Matching powers in a factorization for a particle on the 3-sphere

(a) A particle on the unit 3-sphere has H = −∇² + V with V = −(19/4) cos²θ − 3 cos³θ − (9/4) cos⁴θ (ħ²/2m = 1), where θ is the angle from a pole. E₀ is its lowest energy. Choose the factorization so as to cancel as much of V as possible. Does it give E₀ exactly?
(b) As in (a), with V = −(31/4) cos²θ − 6 cos³θ − (9/4) cos⁴θ.

Bounds are rounded outwards (lower ones down, upper ones up). Percentages come from the rounded numbers as printed.

(a) The ground state has no node, so work among functions of θ alone. Here ∇²ψ = ψ″ + 2ψ′ cot θ, with weight sin²θ. With c = cos θ ∈ [−1, 1], V = −9c⁴/4 − 3c³ − 19c²/4.

For real W(θ), integrating ‖ψ′ + Wψ‖² by parts gives H = A†A + U, with A = d/dθ + W and U = V + div W − W², where div W = W′ + 2W cot θ. As A†A ≥ 0, E₀ ≥ inf U, and a number lies under U if the difference can be written with no negative term. Take W = (ac + b) sin θ, and cancel the coefficients in U of
  c⁴: a² − 9/4 = 0, take a = 3/2
  c³: 2ab − 3 = 3b − 3 = 0, so b = 1

With W = (3c/2 + 1) sin θ,
  div W = 6c² + 3c − 3/2 and W² = −9c⁴/4 − 3c³ + 5c²/4 + 3c + 1
  U = −5/2
is constant. A annihilates χ = exp(−∫W), and χ is smooth and bounded. So E₀ = −5/2 exactly.

For comparison: take ψ = 1 + 2c + 2c², so that ψ′ = (−4c − 2) sin θ. Averaging over the normalized measure, ⟨cⁿ⁺²⟩/⟨cⁿ⟩ = (n + 1)/(n + 4) and odd moments vanish, so ⟨c²⟩ = 1/4, ⟨c⁴⟩ = 1/8, ⟨c⁶⟩ = 5/64 and ⟨c⁸⟩ = 7/128. Then
  norm = ⟨4c⁴ + 8c³ + 8c² + 4c + 1⟩ = 1/2 + 2 + 1 = 7/2
  kinetic = ⟨−16c⁴ − 16c³ + 12c² + 16c + 4⟩ = −2 + 3 + 4 = 5
  potential = ⟨−9c⁸ − 30c⁷ − 61c⁶ − 71c⁵ − 209c⁴/4 − 22c³ − 19c²/4⟩ = −63/128 − 305/64 − 209/32 − 19/16 = −1661/128
and E₀ ≤ (5 − 1661/128)/(7/2) = −1021/448 < −2.279. That is too high by 2.9% of the zero-point energy (7.50).

(b) With c = cos θ ∈ [−1, 1], V = −9c⁴/4 − 6c³ − 31c²/4.

Take W = (ac + b) sin θ, and cancel the coefficients in U of
  c⁴: a² − 9/4 = 0, take a = 3/2
  c³: 2ab − 6 = 3b − 6 = 0, so b = 2

With W = (3c/2 + 2) sin θ,
  div W = 6c² + 6c − 3/2 and W² = −9c⁴/4 − 6c³ − 7c²/4 + 6c + 4
  U = −11/2
is constant. A annihilates χ = exp(−∫W), and χ is smooth and bounded. So E₀ = −11/2 exactly.

For comparison: take ψ = 1 + 3c + 4c², so that ψ′ = (−8c − 3) sin θ. Averaging over the normalized measure, ⟨cⁿ⁺²⟩/⟨cⁿ⟩ = (n + 1)/(n + 4) and odd moments vanish, so ⟨c²⟩ = 1/4, ⟨c⁴⟩ = 1/8, ⟨c⁶⟩ = 5/64 and ⟨c⁸⟩ = 7/128. Then
  norm = ⟨16c⁴ + 24c³ + 17c² + 6c + 1⟩ = 2 + 17/4 + 1 = 29/4
  kinetic = ⟨−64c⁴ − 48c³ + 55c² + 48c + 9⟩ = −8 + 55/4 + 9 = 59/4
  potential = ⟨−36c⁸ − 150c⁷ − 1225c⁶/4 − 603c⁵/2 − 170c⁴ − 105c³/2 − 31c²/4⟩ = −63/32 − 6125/256 − 85/4 − 31/16 = −12565/256
and E₀ ≤ (59/4 − 12565/256)/(29/4) = −8789/1856 < −4.73. That is too high by 7.3% of the zero-point energy (10.5).